Charge transfer with three strictly correlated electrons on 5 sites of a triangular lattice

A finite lattice model has three electrons, at most one per site. Along two unit vectors at 60°, the sites are A (0,0), B (1,1), C (4,0), D (3,1), E (4,1):

  A       C
     B   D E

The Coulomb pair energy 100/r is rounded to w = 100, 58, 50, 38, 33, 28, 25, 22 at squared distances r² = 1, 3, 4, 7, 9, 13, 16, 21. For 0 ≤ x ≤ 0.9 the mean occupations are ρ = A x, B 0.1 + x, C 1 − x, D 1 − x, E 0.9. A plan is a mixture of configurations (lists of occupied sites) with these means, and V(x) is the least mean repulsion of any plan.

The pair energies are
   B  C   D   E
A 58 25  28  22
B    38  50  33
C       100 100
D           100

Lower bounds. For a potential u on the sites, let c be the least of repulsion minus summed u over the 10 configurations. Averaging over a plan gives V(x) ≥ c + Σ u_i ρ_i(x), a line of slope u_A + u_B − u_C − u_D. Each u below is optimal at the stated x, and a configuration that attains c is in brackets.
1. At x = 0, u = (0, 35, 152, 164, 147) has c = 153 − 316 = −163 (ACD) and Σuρ = 451.8 − 281x, so V ≥ 288.8 − 281x.
2. At x = 0.9, u = (0, 35, 58, 70, 53) has c = 113 − 88 = 25 (ABE) and Σuρ = 179.2 − 93x, so V ≥ 204.2 − 93x.
3. Lines 1 and 2 cross at x = 0.45, where u = (0, 33, 58, 70, 55) has c = 113 − 88 = 25 (ABE) and Σuρ = 180.8 − 95x, so V ≥ 205.8 − 95x.
4. Lines 1 and 3 cross at x ≈ 0.45, where u = (0, 33, 150, 162, 147) has c = 153 − 312 = −159 (ACD) and Σuρ = 447.6 − 279x, so V ≥ 288.6 − 279x.

Upper bounds. At both ends, and wherever the highest line changes, a plan attains it:
x = 0: 0.9 CDE + 0.1 BCD costs 0.9·300 + 0.1·188 = 288.8.
Lines 1 and 4, x = 0.2/2 = 0.1: 0.7 CDE + 0.1 ACD + 0.1 BCE + 0.1 BDE costs 0.7·300 + 0.1·153 + 0.1·171 + 0.1·183 = 260.7.
Lines 4 and 3, x = 82.8/184 = 0.45: 0.45 BCE + 0.35 ADE + 0.1 ACD + 0.1 BDE costs 0.45·171 + 0.35·150 + 0.1·153 + 0.1·183 = 163.05.
Lines 3 and 2, x = 1.6/2 = 0.8: 0.7 ABE + 0.1 ACD + 0.1 BCE + 0.1 BDE costs 0.7·113 + 0.1·153 + 0.1·171 + 0.1·183 = 129.8.
x = 0.9: 0.9 ABE + 0.1 BCD costs 0.9·113 + 0.1·188 = 120.5.
Mixing neighbouring plans attains it in between, so V is exact throughout. Its greatest sag below its end-to-end chord is 41.6, and relative to that the largest gap was 1.7% with 2 or 3 lines.

At a kink two potentials are optimal, so their difference stops a combination of counts n from fluctuating:
x | slope | in every optimal plan
0.1 | −281 → −279 | n(AE) = 1
0.45 | −279 → −95 | n(AB) = 1
0.8 | −95 → −93 | n(B) − n(E) = 0
For any bias b between −279 and −95, V(x) − bx is least at x = 0.45.